TM gap above band 8 of a rectangular photonic crystal of round rods, with plane group pg

Light in the plane of an infinite crystal obeys −∇²E = (2πν)² εE, for the field perpendicular to the plane, where ν is 1 over the vacuum wavelength. The cell is spanned by perpendicular vectors of lengths 1 and 1.25. With centres in fractional coordinates, ε = 9 in discs of radius 0.08 centred at (0.4, 1/2) and (0.6, 0); ε = 9 in discs of radius 0.17 centred at (0.05, 0.05) and (0.95, 0.55); and ε = 1 elsewhere. Bound max ν₈(k) and min ν₉(k) over the Brillouin zone.

Bounds, including that on |k|, are rounded outwards (lower ones down, upper ones up). So are the percentages that bound gap/midgap, which come from the printed bounds on ν.

Wave vectors are listed in the reciprocal basis, so exp(2πi G·r) is periodic for integers G = (h, j), and |G|² = h² + 0.64j². The discs fill f = 2×π×0.08²/1.25 ≈ 0.03217 and 2×π×0.17²/1.25 ≈ 0.145267 of the cell. So ε has mean 2.419 and Fourier coefficients 8 × Σ f F S, where F = 2J₁(x)/x at x = 2π|G| × radius, and S is the mean of exp(−2πi G·r) over the centres. These are the first few, with each entry calculated from unrounded values:

G | G² | x | F | S | coefficient
(0, 1) | 0.64 | 0.40, 0.85 | 0.980, 0.911 | 0, 0 | 0
(1, 0) | 1 | 0.50, 1.07 | 0.969, 0.864 | −0.809, 0.951 | 0.753
(1, 1) | 1.64 | 0.64, 1.37 | 0.949, 0.784 | 0.588i, −0.095 − 0.294i | −0.087 − 0.124i
(0, 2) | 2.56 | 0.80, 1.71 | 0.921, 0.677 | 1, 0.809 − 0.588i | 0.873 − 0.462i
(1, 2) | 3.56 | 0.95, 2.02 | 0.892, 0.571 | −0.809, 0.769 − 0.559i | 0.325 − 0.371i
(2, 0) | 4 | 1.01, 2.14 | 0.879, 0.528 | 0.309, 0.809 | 0.567
(2, 1) | 4.64 | 1.08, 2.30 | 0.860, 0.469 | −0.951i, −0.182 − 0.559i | −0.099 − 0.515i

Write [g] for a function's matrix in the kept plane waves. Ritz's method, with [ε], gives upper bounds. By Cauchy–Schwarz, multiplication by a positive g is at least the operator that is [1/g]⁻¹ on those waves and 0 on the rest. Apply that to g = c − ε, with a constant c > 9. The omitted waves then decouple and see ε = c. So replacing [ε] by c − [1/g]⁻¹ gives lower bounds, so long as each omitted wave has |k + G|² ≥ cν².

Symmetry and time reversal leave 1/4 of the zone, a quadrilateral with corners Γ = (0, 0), Y = (0, 1/2), X = (1/2, 0) and S = (1/2, 1/2). There |k| ≤ 0.641, so c = (least omitted |G| − 0.641)²/1.08², rounded down, serves up to ν = 1.08. Where a coarse search puts the edges:

waves | next G² | c | ν₈ at X | ν₉ at X | time
15 | 4 | 1.58 | ≤ 0.980, no lower bound | ≤ 1.061, no lower bound | 4 ms
47 | 11.56 | 6.52 | ≤ 0.819, no lower bound | ≤ 0.938, no lower bound | 10 ms
133 | 35.24 | 24 | [0.777, 0.793] | [0.909, 0.921] | 0.1 s
353 | 89.96 | 67 | [0.7883, 0.7910] | [0.9167, 0.9184] | 1.0 s

With 353 waves, the symmetry points and corners have:

k | vacuum ν² | ν₈ | ν₉
Γ | 0, 16/25 (×2), 1 (×2), 41/25 (×4) | [0.787, 0.791] | [0.982, 0.984]
Y | 4/25 (×2), 29/25 (×4), 36/25 (×2), 61/25 (×4) | [0.721, 0.724] | [1.011, 1.013]
X | 1/4 (×2), 0.89 (×4), 9/4 (×2), 2.81 (×4) | [0.788, 0.791] | [0.916, 0.919]
S | 0.41 (×4), 1.69 (×4), 2.41 (×4) | [0.782, 0.786] | [0.985, 0.988]

The quadratic form is convex in k. So on a triangle, the top Ritz value in the centre's eight lowest states is greatest at a corner, and bounds ν₈ from above. Five triangles give ν₈ ≤ 0.8197, as the worst cell keeps the better bound that the same test gave on a larger cell, from which it was cut:

corners | its ν there | bound kept from a larger cell
Γ, Y, (1/4, 1/4) | 0.8152, 0.7449, 0.7789 | –
Γ, X, (1/4, 1/4) | 0.8040, 0.8218, 0.7839 | 0.8197 on Γ, X, S
(1/4, 1/4), Y, (1/4, 1/2) | 0.7831, 0.7320, 0.7627 | –
(1/4, 1/4), (1/4, 1/2), S | 0.7814, 0.7639, 0.8059 | –
(1/4, 1/4), X, S | 0.7841, 0.8140, 0.7996 | –

For ν₉, take the lower-bound form, replace it by its tangent in k at the centre, and add a large penalty, of rank eight, on its own eight lowest states there. The least eigenvalue is then at most ν₉², and concave in k, so it's least at a corner. Five triangles give ν₉ ≥ 0.8917:

corners | its ν there
Γ, Y, S | 0.9132, 0.9894, 0.9036
Γ, (1/4, 0), (1/4, 1/4) | 0.9657, 0.9314, 0.9355
(1/4, 0), X, (1/4, 1/4) | 0.9304, 0.8917, 0.9333
(1/4, 1/4), X, (1/2, 1/4) | 0.9314, 0.8934, 0.9237
(1/4, 1/4), (1/2, 1/4), S | 0.9334, 0.9249, 0.9695

Now bisect the worst cell repeatedly, each half keeping its parent's bound if that is better.

triangles | max ν₈ ≤ | min ν₉ ≥ | gap/midgap ≥ | time
2 + 2 | 0.8495 | 0.8780 | 3.2% | 0.8 s
5 + 5 | 0.8197 | 0.8917 | 8.4% | 2.5 s
20 + 20 | 0.7953 | 0.9165 | 14.1% | 8.7 s
80 + 80 | 0.7910 | 0.9167 | 14.7% | 39 s

So 0.7910 < ν < 0.9167 has no TM mode. Conversely ν₈ ≥ 0.7883 at X and ν₉ ≤ 0.9184 there too, which encloses both edges and limits the ratio to 15.3%. Before rounding, the cutoff's uncertainty in those two levels makes up nearly all of the enclosures' combined width. The Ritz states of ν₈ at Γ and ν₉ at X hold 92% and 30% of their electric energy where ε = 9.

With 147 waves and other sizes:

radius | max ν₈ | min ν₉
0.065, 0.155 | [0.821, 0.855] | [0.937, 0.950]
0.075, 0.165 | [0.785, 0.812] | [0.915, 0.931]
0.085, 0.175 | [0.754, 0.776] | [0.890, 0.908]
0.095, 0.185 | [0.727, 0.745] | [0.860, 0.881]

Raising ε anywhere lowers every frequency, so 0.855 < ν < 0.86 stays free of TM modes even if each radius errs independently by up to 0.015.